The one-dimensional exponential model of [H–Li–H–H]²⁺

Four electrons on a continuous line repel by w(r) = exp(−r/3), in atomic units. Fixed nuclei of charges 1, 3, 1 and 1 at x = −4.25, −0.25, 1.75 and 4.25 attract each with v(x) = −exp(−|x + 4.25|/3) − 3 exp(−|x + 0.25|/3) − exp(−|x − 1.75|/3) − exp(−|x − 4.25|/3). E is the lowest singlet, and E′ the lowest triplet. Nuclear repulsion is not included.

Bounds, including those on v and orbital energies, are rounded outwards (lower ones down, upper ones up). Gaps come from the printed numbers.

Cutting the line at ±11 with Neumann conditions can only lower E, and v ≥ −0.228 outside. With one, two, three or four electrons out there, their repulsion dropped and the rest bounded as below, the energy is at least −7.519 − 0.228 = −7.747, −5.914 − 2 × 0.228 = −6.370, −3.324 − 3 × 0.228 = −4.008 or −4 × 0.228 = −0.912. So a lower bound for |x| < 11 holds on the whole line, up to −7.747.

At the nuclei, v(−4.25) = −1 − 3 exp(−4/3) − exp(−2) − exp(−17/6) = −1.985, v(−0.25) = −exp(−4/3) − 3 − exp(−2/3) − exp(−1.5) = −4.000, v(1.75) = −exp(−2) − 3 exp(−2/3) − 1 − exp(−5/6) = −3.110 and v(4.25) = −exp(−17/6) − 3 exp(−1.5) − exp(−5/6) − 1 = −2.163. Inside the cuts, orbitals 1 to 6 have energies of at least −3.324, −2.632, −2.166, −1.847, −1.559, −1.239. Dropping w gives E ≥ −2 × 3.324 − 2 × 2.632 = −11.912.

A preliminary trial state gives E ≤ −8.65. Bazley's inequality w ≥ P[P(w + c)⁻¹P]⁻¹P − c holds for any projection P and shift c > 0. If P keeps the orbital products with energy under the cutoff −8.65 + 6c, all others stay at or above −8.65, and a finite matrix gives the bound. Projected singly, the pairs in the orbitals (1,1,2,2), even or odd under exchange, would trade means for harmonic means:
pair | number | ⟨w⟩ | 1/⟨1/(w + 0.02)⟩ − 0.02
(1,1) even | 1 | 0.753 | 0.712
(1,2) odd | 3 | 0.605 − 0.083 ≈ 0.522 | 0.478
(1,2) even | 1 | 0.605 + 0.083 ≈ 0.688 | 0.623
(2,2) even | 1 | 0.596 | 0.486
First order is about −11.912 + 0.753 + 3 × 0.522 + 0.688 + 0.596 ≈ −8.309. The cutoff −8.53 keeps 94 singlets and gives −8.662. The best trial state's main configurations in the first eight orbitals have these uncertified weights.
orbitals | energy | in that matrix's lowest state | in the best trial state
(1,1,2,2) | −2 × 3.324 − 2 × 2.632 = −11.912 | 0.4652 | 0.4623
(1,1,2,4) | −2 × 3.324 − 2.632 − 1.847 = −11.127 | 0.3425 | 0.3434
(1,1,3,3) | −2 × 3.324 − 2 × 2.166 = −10.980 | 0.0624 | 0.0624
(1,2,2,3) | −3.324 − 2 × 2.632 − 2.166 = −10.754 | 0.0369 | 0.0377
(1,1,4,4) | −2 × 3.324 − 2 × 1.847 = −10.342 | 0.0327 | 0.0331
(1,1,3,5) | −2 × 3.324 − 2.166 − 1.559 = −10.373 | 0.0235 | 0.0234
(1,1,2,6) | −2 × 3.324 − 2.632 − 1.239 = −10.519 | 0.0176 | 0.0171
all others | – | 0.0192 | 0.0206

Rayleigh–Ritz with walls at ±11 gives upper bounds, and gaps are relative to w's effect, 3.26.
c | cutoff | Neumann states | lower | upper | gap | time
0.02 | −8.53 | 94 | −8.6616 | −8.6533 | 0.25% | 70 ms
0.2 | −7.45 | 258 | −8.6573 | −8.6538 | 0.11% | 0.13 s
0.5 | −5.65 | 1008 | −8.6555 | −8.6541 | 0.043% | 0.83 s
So −8.6555 ≤ E ≤ −8.6541. Removing electrons in turn (the least spin is lowest, by Lieb–Mattis) leaves [H–Li–H–H]³⁺ in [−7.51824, −7.51773], costing 1.13586 to 1.13777, then [H–Li–H–H]⁴⁺ in [−5.91382, −5.91380], costing 1.60391 to 1.60444, then [H–Li–H–H]⁵⁺ in [−3.32339, −3.32338], costing 2.59041 to 2.59044.

The same method encloses the other state.
state | bound without w (inside the cuts) | main orbitals and weight | lower | upper | minus E
lowest triplet | −11.446 | (1,1,2,3), 47% | −8.5796 | −8.5782 | [0.0745, 0.0773]

Moving the four nuclei gives:
spacings | nuclear repulsion | that plus E | E′ − E
3, 1, 1.5 | 5.5870 | [−4.5856, −4.5838] | [0.1776, 0.1823]
3.5, 1.5, 2 | 4.4873 | [−4.8839, −4.8812] | [0.1161, 0.1213]
4, 2, 2.5 | 3.62918 | [−5.0264, −5.0249] | [0.0745, 0.0773]
4.5, 2.5, 3 | 2.9533 | [−5.0899, −5.0874] | [0.0411, 0.0471]
5.5, 3.5, 4 | 1.9866 | [−5.1214, −5.1176] | [0.0040, 0.0117]
The total falls at each step outwards.